Heat-bath dynamics of sequences of 5 letters with forbidden neighbours

Each site of an infinite chain holds one of a, b, c, d, e. There may be no string ae, bd, cc, cd, ce, db, dc, ea or ec. All allowed configurations have equal weight. At rate 1 each site is redrawn given all the others. Bound the generator's gap Δ in equilibrium.

All bounds are rounded outwards (lower ones down, upper ones up). The percentage width comes from the printed bounds, as does the percentage after “at least”, which is rounded down.

Minus the generator is H = Σhᵢ, with projectors hᵢ = 1 − (conditional average over site i). In each context, with a dot for that site, the odds of a:b:c:d:e are
1:1:1:1:0 in a·a
1:1:1:0:0 in a·b b·a
1:1:0:0:0 in a·c b·c c·a c·b c·c
1:0:0:1:0 in a·d d·a
0:1:0:1:0 in a·e e·a
1:1:1:0:1 in b·b
1:0:0:0:1 in b·d d·b
0:1:0:0:1 in b·e e·b
1:0:0:1:1 in d·d
0:0:0:1:1 in d·e e·d
0:1:0:1:1 in e·e
Elsewhere its value is forced.
The moves connect all fillings of 2 or more sites, so only constants are invariant.

Path coupling gives Δ ≥ κ if a one-site difference between two copies always heals faster, by κ, than it spreads. The same update rule extends to forbidden configurations, so the copies may pass through those. The difference heals at rate 1, and spreads at the total variation by which it shifts a neighbour's law. When the site beyond is a, b, c, d, e, that is:
difference | either side | worst total
a/b | 1/4, 1/4, 0, 1/2, 1/2 | 1
a/c | 1/2, 1/3, 0, 1/2, 1/2 | 1
a/d | 1/2, 2/3, 1/2, 1/3, 1/2 | 4/3
a/e | 1/2, 2/3, 1/2, 1/2, 1/3 | 4/3
b/c | 1/3, 1/2, 0, 1/2, 1/2 | 1
b/d | 2/3, 1/2, 1/2, 1/3, 1/2 | 4/3
b/e | 2/3, 1/2, 1/2, 1/2, 1/3 | 4/3
c/d | 1/2, 1/2, 1/2, 2/3, 1 | 2
c/e | 1/2, 1/2, 1/2, 1, 2/3 | 2
d/e | 1/2, 1/2, 1, 1/3, 1/3 | 2
So κ = 1 − 2 = −1, which fails.

On 2 free sites (in parentheses) between fixed ones, the slowest blocks of H are
a(11 fillings, from aa)a (and 3 more with this spectrum): characteristic polynomial x(x − 2)⁴(48x³ − 140x² + 126x − 33)(48x³ − 148x² + 142x − 43), eigenvalues 0, 0.460, 0.655, 0.888, 1.11, …
a(ab,ad,bb,be,cb,dd,de)e (and 3 more with this spectrum): [[7,−3,−2,0,−2,0,0], [−3,6,0,0,0,−3,0], [−2,0,7,−3,−2,0,0], [0,0,−3,6,0,0,−3], [−2,0,−2,0,4,0,0], [0,−3,0,0,0,6,−3], [0,0,0,−3,0,−3,6]]/6, characteristic polynomial x(2x − 1)(x − 1)(2x − 3)(x − 2)(12x² − 24x + 7), eigenvalues 0, (6 − √15)/6, 1/2, 1, 3/2, …
c(aa,ad,ba,be)d (and 3 more with this spectrum): [[2,−1,−1,0], [−1,1,0,0], [−1,0,2,−1], [0,0,−1,1]]/2, characteristic polynomial x(x − 1)(2x² − 4x + 1), eigenvalues 0, (2 − √2)/2, 1, (2 + √2)/2

The transfer matrix on a, b, c, d, e is [[1,1,1,1,0], [1,1,1,0,1], [1,1,0,0,0], [1,0,0,1,1], [0,1,0,1,1]]. From (x + 1)(x − 1)(x³ − 4x² + x + 4) = 0 its top eigenvalue is 3.343, with eigenvector (1, 1, 0.5983, 0.7446, 0.7446). Unrounded, these give P(aa) = 0.0863, P(ab) = 0.0863, P(ac) = 0.0516, P(ad) = 0.0643, P(ba) = 0.0863, P(bb) = 0.0863, P(bc) = 0.0516, P(be) = 0.0643, P(ca) = 0.0516, P(cb) = 0.0516, P(da) = 0.0643, P(dd) = 0.0478, P(de) = 0.0478, P(eb) = 0.0643, P(ed) = 0.0478, P(ee) = 0.0478.

Upper bounds. A test function Σₓe^(ikx)uₓ gives Δ ≤ f/S, its Dirichlet form over its variance, per site. Below, [w] is 1 where the string w occurs and 0 elsewhere. For u = [c] − [d] at k = 0, f sums probability × rate × |change|² over one direction of each move that contributes: a(c→a)a 0.0258 × 1/4 × 1; a(c→a)b 0.0258 × 1/3 × 1; a(c→b)a 0.0258 × 1/4 × 1; a(c→b)b 0.0258 × 1/3 × 1; a(d→a)a 0.0258 × 1/4 × 1; a(d→a)d 0.0192 × 1/2 × 1; a(d→b)a 0.0258 × 1/4 × 1; a(d→b)e 0.0192 × 1/2 × 1; a(d→c)a 0.0258 × 1/4 × 4; b(c→a)a 0.0258 × 1/3 × 1; b(c→a)b 0.0258 × 1/4 × 1; b(c→b)a 0.0258 × 1/3 × 1; b(c→b)b 0.0258 × 1/4 × 1; b(e→c)b 0.0258 × 1/4 × 1; d(d→a)a 0.0192 × 1/2 × 1; d(d→a)d 0.0143 × 1/3 × 1; d(e→d)d 0.0143 × 1/3 × 1; d(e→d)e 0.0143 × 1/2 × 1; e(d→b)a 0.0192 × 1/2 × 1; e(d→b)e 0.0143 × 1/3 × 1; e(e→d)d 0.0143 × 1/2 × 1; e(e→d)e 0.0143 × 1/3 × 1. S is the Fourier sum of the covariances at all distances, and both come from unrounded values. The best few distinct bounds from each length of string, with k the best multiple of π/2 or π/3 for each u:
u | mean | covariance at distance 0, 1, … | k | S | f | Δ ≤
[d] | 0.160 | 0.134, 0.0223, 0.0174 | 0 | 0.2307 | 0.09119 | 0.396
[a] − [d] | 0.129 | 0.432, −0.0109, 0.0528 | π | 0.560 | 0.309 | 0.552
[a] − [e] | 0.129 | 0.432, 0.118, 0.0528 | 0 | 0.834 | 0.309 | 0.371
[c] − [d] | −0.0567 | 0.260, 0.0446, 0.0352 | 0 | 0.459 | 0.177 | 0.386
[ad] | 0.0643 | 0.0601, −0.00413, 0.00162 | 0 | 0.0533 | 0.0481 | 0.903
[de] | 0.0478 | 0.0456, −0.00229, 0.00199 | 0 | 0.0468 | 0.0383 | 0.819
Optimizing u on 2, 3, 4 sites (11, 38, 126 parameters, 0.06 s) gives Δ ≤ 0.236, 0.2198, 0.2191 at k = 0.

Lower bounds. Let εₘ be the least nonzero level of m consecutive terms with the worst fixed boundary. Terms more than 1 apart commute, so their products are ≥ 0, and ‖h‖ ≤ 1. Squaring the block and adding its translates, as Knabe did, then gives Δ ≥ (mεₘ − 1)/(m − 1). Gosset and Mozgunov's weights j(m + 1 − j) on the terms give (25/21)(ε₄ − 1/5) at m = 4. More flexibly, a semidefinite program makes Σᵢⱼhᵢhⱼ/(m − |i − j|) − γΣhᵢ/m + Y⊗1 − 1⊗Y ≥ 0 on the block, where Y acts on the excited states of m − 1 terms, within each class of strings that they connect. Over all translates Y cancels and only distant products are missing, so H² ≥ γH and Δ ≥ γ.
m | largest matrix | εₘ ≥ | that boundary | Knabe | Gosset–Mozgunov | unknowns in Y | γ | seconds
2 | 11 | 0.2928 | c…d | none | none | 39 | fails (≈ −0.26) | 0.05
3 | 37 | 0.3203 | c…d | none | 0.0281 | 614 | 0.190 | 0.3
4 | 121 | 0.2992 | a…e | 0.0656 | 0.118 | 7509 | 0.2161 | 69

What mattered at m = 3. Each version of that inequality is limited by a worst block state (uncertified), whose products at distance 0, 1, … add up to about the best γ, in units of its energy. With Y = 0 it has 22.4, 55.2, 22.4% of its energy on successive terms (averaged over degenerate states), whereas Y forces equal shares.
version | % of its energy in the leading contexts | products by distance | γ
Y = 0 | a·d: 8, a·e: 8, b·d: 8, b·e: 8, the rest: 69 (100% in all before rounding) | 1.0000, −1.0416, 0.0930 | 0.0514
no products beyond distance 1 | a·a: 10, b·b: 10, a·d: 7, a·e: 7, the rest: 66 | 1.000, −1.027 | none
full | a·a: 13, b·b: 13, a·d: 7, a·e: 7, the rest: 60 | 1.000, −0.865, 0.055 | 0.190

So 0.2161 ≤ Δ ≤ 0.2191, a width of 1.4% of the upper bound. The level ε₄ exceeds Δ by at least 36%.